Weighted clusters for the spin-1/2 XXZ model on the bilayer ruby lattice, J = (1, 1, 1), Δ = 2

Spins 1/2 sit on the infinite bilayer ruby lattice. Its 2D cell has twelve sites (A1 to A12), and A4(0,1) is A4 shifted by (0,1) cells. Each cell's 30 bonds form three symmetry classes:
class 1, J₁ = 1: A1–A3, A1–A9, A2–A4, A2–A5, A3–A9, A4–A5, A6–A8, A6–A12, A7–A10, A7–A11, A8–A12, A10–A11 (in a layer, making triangles)
class 2, J₂ = 1: A1–A2, A1–A4(0,1), A2–A9(−1,0), A3–A4(1,0), A3–A5, A5–A9(0,−1), A6–A10(1,0), A6–A11, A7–A8, A7–A12(−1,0), A8–A10(0,1), A11–A12(0,−1) (in a layer, making hexagons)
class 3, J₃ = 1: A1–A8, A2–A7, A3–A6, A4–A10, A5–A11, A9–A12 (rungs, making dimers)
H = Σ J (SˣᵢSˣⱼ + SʸᵢSʸⱼ + Δ SᶻᵢSᶻⱼ) counts each bond once, with Δ = 2 and ħ = 1. Bound the ground-state energy per site, e.

Bounds are rounded outwards (lower ones down, upper ones up). Unless stated otherwise, gaps and percentages come from the printed numbers.

Let t₁, t₂, t₃ be the means of ⟨SˣSˣ + SʸSʸ⟩ over each class and z₁, z₂, z₃ those of ⟨SᶻSᶻ⟩ over each class. Then e = t₁ + t₂ + 0.5 t₃ + 2z₁ + 2z₂ + z₃. One bond splits by its total Sᶻ, with levels −1, 0, 0.5. Term by term, e ≥ −(5/2) × 1 = −2.5000.

Any state bounds e from above. These repeat a unit along the given cell vectors, perhaps with commuting or disjoint gates on top, so that interval arithmetic can evaluate them on the infinite lattice.
optimized unit | repeated by | e ≤
24 unentangled spins | (1,0) (1,−2) | −0.9166
24 spins with 60 commuting gates exp(−iθSᶻSᶻ), one a bond, in local axes | (1,0) (1,−2) | −1.0096
two 12-site clusters | (1,0) (1,−2) | −0.9901
two 12-site clusters joined by eight 3-site gates | (1,0) (1,−2) | −1.0172

For Anderson's cluster bound, spread one cell's total couplings, 12 for t₁, 12 for t₂, 6 for t₃, 24 for z₁, 24 for z₂ and 12 for z₃, over the matching terms in a cluster, to make an operator W. Averaged over its symmetry copies, ⟨W⟩ = 12e in the ground state, so e ≥ λ/12 for its lowest eigenvalue λ. The weights can be tuned, and other terms added with weights that cancel over equivalent places, since neither changes that average. These are five of 38 clusters tried with tuned weights, each the best trade-off of bound and simplicity in its size range, except IV, picked as a weaker contrast:
I, A1 with two of its five neighbours and four further sites: A1, A3, A9, A6, A12, A2(1,0), A4(1,0)
II, a class-3 bond with seven of its eight neighbours: A1, A8, A3, A6, A9, A12, A4(0,1), A10(0,1), A2
III, A1 with its five neighbours and six further sites: A1, A8, A3, A9, A2, A4(0,1), A6, A12, A7, A10(0,1), A9(−1,0), A3(−1,1)
IV, a square with six of its ten neighbours and two further sites: A1, A2, A5, A3, A4, A9, A10, A12, A6, A7, A8, A11
V, a class-3 bond with its eight neighbours and four further sites: A1, A8, A3, A6, A9, A12, A2, A7, A4(0,1), A10(0,1), A9(−1,0), A12(−1,0), A3(−1,1), A6(−1,1)

The table has certified lower bounds on e, with the number of free weights in brackets. The gap is from a row's best bound to the best trial state's energy, relative to that energy's magnitude, 1.0172.
cluster | sites | bonds by class | equal weights | tuned weights | added pair terms | added four-site terms | gap | seconds
I | 7 | 5+2+2 | −1.3812 | −1.2398 (6) | −1.2342 (8) | −1.2336 (16) | 21% | 0.3
II | 9 | 6+3+4 | −1.2490 | −1.0895 (20) | −1.0775 (50) | not run | 5.9% | 1
III | 12 | 6+6+5 | −1.1765 | −1.0638 (14) | −1.0528 (38) | not run | 3.5% | 4
IV | 12 | 12+4+6 | −1.3028 | −1.2231 (4) | −1.2230 (6) | not run | 20% | 1
V | 14 | 6+8+7 | −1.1758 | −1.0598 (10) | −1.0499 (22) | not run | 3.2% | 9
On V, tuned weights close 73% of the gap from −1.1758 and added pair terms 6.2%. The 9 sites of II beat the 12 of IV by 0.1455.

Number the sites of V from 1 to 14. Each row's terms share its weight evenly.
for | terms | equal weight | mean in a ground state of that W | tuned weight
t₁ | 1–3, 1–5, 2–4, 2–6 | 8 | −0.047 | 10.89
t₁ | 3–5, 4–6 | 4 | −0.330 | 1.11
t₂ | 1–7, 1–9, 2–8, 2–10 | 6 | −0.149 | 10.72
t₂ | 7–11, 8–12, 9–13, 10–14 | 6 | −0.259 | 1.28
t₃ | 1–2 | 6/7 | −0.129 | 3.36
t₃ | 3–4, 5–6 | 12/7 | −0.257 | −0.21
t₃ | 7–8, 9–10 | 12/7 | −0.104 | 2.55
t₃ | 11–12, 13–14 | 12/7 | −0.174 | 0.3
z₁ | 1–3, 1–5, 2–4, 2–6 | 16 | −0.039 | 16.37
z₁ | 3–5, 4–6 | 8 | −0.166 | 7.63
z₂ | 1–7, 1–9, 2–8, 2–10 | 12 | −0.186 | 19.9
z₂ | 7–11, 8–12, 9–13, 10–14 | 12 | −0.221 | 4.1
z₃ | 1–2 | 12/7 | −0.190 | 14.1
z₃ | 3–4, 5–6 | 24/7 | −0.152 | 0.58
z₃ | 7–8, 9–10 | 24/7 | −0.172 | −1.63
z₃ | 11–12, 13–14 | 24/7 | −0.193 | −1.05
Equal weights let t₁ be −0.330 on 3–5 but −0.047 on the equivalent 1–3. Tuning gives these two terms the weights 0.56 and 2.7, and both means become −0.088 in a mixture of the tuned W's lowest states. For total Sᶻ = 0, 1, 2, 3, 4, W's lowest levels are −12.7176, −12.6413, −12.5365, −12.0943, −10.3790, and no other sector goes below the least of them. With these rounded weights, interval Cholesky factorization proves W ≥ −12.7176, so e ≥ −1.0598.

That optimum still tells apart operators that the lattice makes equivalent. Added terms equalize the sets (a), (b) and (c) in turn, each the best of up to four tried, using four of the twelve further free weights.
set | added terms | mean just before its turn | weight
(a) | Sᶻ₁Sᶻ₁₂, Sᶻ₁Sᶻ₁₄, Sᶻ₂Sᶻ₁₁, Sᶻ₂Sᶻ₁₃ | −0.160 | 6.33
(a) | Sᶻ₇Sᶻ₁₀, Sᶻ₈Sᶻ₉ | −0.176 | −4.73
(a) | Sᶻ₁₂Sᶻ₁₃, Sᶻ₁₁Sᶻ₁₄ | −0.196 | −1.6
(b) | Sᶻ₁Sᶻ₄, Sᶻ₁Sᶻ₆, Sᶻ₂Sᶻ₅, Sᶻ₂Sᶻ₃ | 0.071 | 2.09
(b) | Sᶻ₃Sᶻ₆, Sᶻ₄Sᶻ₅ | 0.051 | −2.09
(c) | SˣSˣ + SʸSʸ on 1–4, 1–6, 2–3, 2–5 | 0.041 | 0.64
(c) | SˣSˣ + SʸSʸ on 3–6, 4–5 | 0.001 | −0.64
The 16 earlier weights are now 10.93, 1.07, 10.53, 1.47, 4.82, −0.29, 1.31, 0.16, 18.4, 5.6, 23.27, 0.73, 12.19, 0.13, 0.35, −0.67. With this rounding, W ≥ −12.6275, so e ≥ −1.0523, a gain of 0.0075. With unrounded weights, the three steps bring 68%, 18% and 14% of the gain. The table's −1.0499 comes from a separate certificate, with all 22 free weights tuned to seven decimals.

The best lower bound is the table's entry for V with added pair terms, whose certificate isn't printed. So −1.0499 ≤ e ≤ −1.0172, which is 0.1006 to 0.1333 below the unentangled state's −0.9166. Diagonalizing 12 sites with periods (1,0) (0,1) gives an uncertified −0.8353, which the upper bound rules out for the infinite lattice.
uncertified mean | optimum of cluster V | best trial state | difference × coefficient in e
t₁ | −0.0756 | −0.0506 | 0.0250
t₂ | −0.1475 | −0.0946 | 0.0529
t₃ | −0.1516 | −0.1071 | 0.0223
z₁ | −0.0788 | −0.0774 | 0.0028
z₂ | −0.1970 | −0.2200 | −0.0460
z₃ | −0.1994 | −0.2236 | −0.0242
The last column adds up to 0.0328, which differs from cluster V's gap of 0.0327 owing to rounding.

Retuning cluster III, without added terms, at other values of Δ gives these bounds, beside some of its uncertified means:
Δ | e ≥ | z₁ | z₂ | z₃
0.5 | −0.6439 | −0.05 | −0.08 | −0.09
1 | −0.7494 | −0.06 | −0.12 | −0.13
1.5 | −0.8917 | −0.07 | −0.16 | −0.16
2.5 | −1.2575 | −0.08 | −0.21 | −0.22
3 | −1.4643 | −0.08 | −0.23 | −0.23
4 | −1.8970 | −0.08 | −0.24 | −0.24
Used as a trial state at another Δ, the original ground state has energy e + (z₁ + z₂ + 0.5 z₃)(Δ − 2), which can't be below that row's bound. Since e ≤ −1.0172, Δ = 4 gives z₁ + z₂ + 0.5 z₃ ≥ (−1.8970 + 1.0172)/2 ≥ −0.440 and Δ = 1 gives z₁ + z₂ + 0.5 z₃ ≤ (−0.7494 + 1.0172)/(−1) ≤ −0.267.